Eight strictly correlated electrons in a Gaussian dot with a power-law core

In the continuous plane, eight electrons have a density ρ that is the sum of a part ∝ (1 + r²/4)⁻⁴, holding 2, and a part ∝ exp(−r²/25), holding 6. Pairs at distance d repel with w = 1/d. V is the least mean repulsion of any plan, a joint distribution of the 8 positions with density ρ.

Bounds on V are rounded outwards (lower ones down, upper ones up), and percentages come from the printed numbers unless stated otherwise.

A first bound uses only ∫r²ρ = 2·2 + 6·25 = 154. As Σ_{i<j} d² = 8Σ|r_i|² − |Σr_i|², the mean d² of the 28 pairs is at most (2/7)·154 = 44, and since w is falling and convex in d², V is at least 28 times w at that d²: V ≥ 4.22.

Upper bounds. The mean number N(r) within r is 1, 2, … at r = 0.876, 1.51, 2.31, 3.23, 4.18, 5.25, 6.69. Cut ρ into 1600 thin annuli of equal weight, deal them into 200 equally likely configurations, optimize each one's angles and rotate it at random. Placing electrons at N(r) = t, 1 + t, 2 + t, … for 0 < t < 1 gives V ≤ 6.2290, the zigzag t, 2 − t, 2 + t, 4 − t, 4 + t, … gives 6.1668, and annealing the deal gives 6.1592 (4 s).

Lower bounds. Suppose w ≥ g = u(r) + u(r′) + Σ_{l≤L} K_l(r, r′) cos lθ at all radii and mutual angles θ, where each kernel K_l is positive semidefinite. Summed over all pairs and self-pairs, its term is a sum of squared multipole moments, which average at least those of ρ (zero for l > 0). So V ≥ 7∫ρu + ½∬ρρK₀ − ½Σ∫ρK_l(r, r). A semidefinite program finds g in 18 radial splines, and interval arithmetic checks it everywhere, lowering it slightly where needed. Gaps to the best plan are relative to its repulsion:
L | unknowns | V ≥ | gap | time | g at r = r′ = 3.2
0 | 171 | 5.0238 | 18% | 5 s | 0.156
1 | 342 | 5.9525 | 3.4% | 8 s | 0.217 + 0.076 cos θ
2 | 513 | 6.1254 | 0.55% | 9 s | 0.248 + 0.120 cos θ + 0.028 cos 2θ
3 | 684 | 6.1511 | 0.13% | 9 s | 0.262 + 0.140 cos θ + 0.041 cos 2θ + 0.009 cos 3θ
4 | 855 | 6.1512 | 0.13% | 12 s | 0.262 + 0.140 cos θ + 0.041 cos 2θ + 0.009 cos 3θ
Terms of g under 0.0005 in size are left out.

So 6.1512 ≤ V ≤ 6.1592. What follows is uncertified. In the best plan, multipole fluctuations account for 6% of the unrounded gap (l = 0), 20% (l = 1), 7% (l = 2) and 4% (l = 3). The rest is any other l, w − g on the plan's pairs, and discretization.

The bound's derivative approximates the Kantorovich potential v = δV/δρ; a trap −v would balance the repulsion. The last three columns are averages over the best plan, for an electron at r and for the count within r:
r | N(r) | ρ | v − v(9.2) | r² × outward force | distance to nearest neighbour | count's variance
0.35 | 0.20 | 0.50 | 2.11 | 0.03 | 1.8 | 0.16
0.64 | 0.60 | 0.40 | 2.01 | 0.16 | 1.6 | 0.24
1.1 | 1.38 | 0.24 | 1.80 | 0.59 | 1.7 | 0.24
1.6 | 2.13 | 0.13 | 1.56 | 1.19 | 1.9 | 0.38
2.2 | 2.87 | 0.083 | 1.30 | 1.94 | 2.3 | 0.11
2.9 | 3.65 | 0.060 | 1.05 | 2.79 | 2.7 | 0.39
3.6 | 4.40 | 0.047 | 0.836 | 3.57 | 3.1 | 0.31
4.3 | 5.12 | 0.037 | 0.661 | 4.19 | 3.6 | 0.11
5.1 | 5.88 | 0.027 | 0.496 | 4.84 | 4.2 | 0.21
6.1 | 6.64 | 0.017 | 0.331 | 5.46 | 5.0 | 0.24
7.6 | 7.40 | 0.0076 | 0.144 | 6.06 | 5.9 | 0.24
9.2 | 7.80 | 0.0026 | 0 | 6.44 | 7.3 | 0.16

How closely the rounded series for g follow w at r = r′ = 3.2 (rounded and not yet lowered, they can slightly exceed it):
θ | w | L = 1 | L = 2 | L = 4
15° | 1.197 | 0.290 | 0.388 | 0.439
30° | 0.604 | 0.283 | 0.366 | 0.404
45° | 0.408 | 0.271 | 0.333 | 0.355
60° | 0.312 | 0.255 | 0.294 | 0.303
75° | 0.257 | 0.237 | 0.255 | 0.256
90° | 0.221 | 0.217 | 0.220 | 0.221
105° | 0.197 | 0.197 | 0.193 | 0.197
120° | 0.180 | 0.179 | 0.174 | 0.181
150° | 0.162 | 0.151 | 0.158 | 0.161
180° | 0.156 | 0.141 | 0.156 | 0.154

Each program's dual is a relaxed pair distribution. In any plan 8 + 2⟨Σ_{i<j} cos lθ⟩ is a mean square, but these distributions need to keep it nonnegative only for l ≤ L:
l | L = 1 | L = 2 | L = 4 | plan
1 | 0.1 | 0.2 | 0.3 | 0.2
2 | −39 | 1.7 | 0.9 | 0.8
3 | 25 | −25 | 5 | 2.6
4 | 42 | 32 | 10 | 6
5 | −13 | −1.0 | 19 | 15
6 | −9 | 21 | 8 | 4

Some of the plan's configurations, as radii and angles from the outermost, with their repulsion before rounding:
7.0 at 0°, 7.0 at 178°, 5.3 at 89°, 2.8 at 307°, 2.8 at 231°, 1.7 at 37°, 1.7 at 141°, 0.25 at 269°: repulsion 6.15
6.8 at 0°, 6.5 at 164°, 4.9 at 82°, 3.2 at 300°, 3.1 at 224°, 1.6 at 28°, 1.5 at 135°, 0.43 at 264°: repulsion 6.21
9.3 at 0°, 5.4 at 161°, 4.6 at 86°, 3.8 at 297°, 2.7 at 221°, 2.1 at 21°, 1.1 at 126°, 0.57 at 290°: repulsion 6.12
7.1 at 0°, 5.5 at 152°, 4.5 at 78°, 3.9 at 293°, 3.3 at 216°, 1.6 at 17°, 1.1 at 127°, 0.70 at 268°: repulsion 6.26
6.6 at 0°, 5.7 at 148°, 4.3 at 288°, 4.2 at 77°, 3.3 at 211°, 1.5 at 13°, 1.0 at 127°, 0.82 at 266°: repulsion 6.29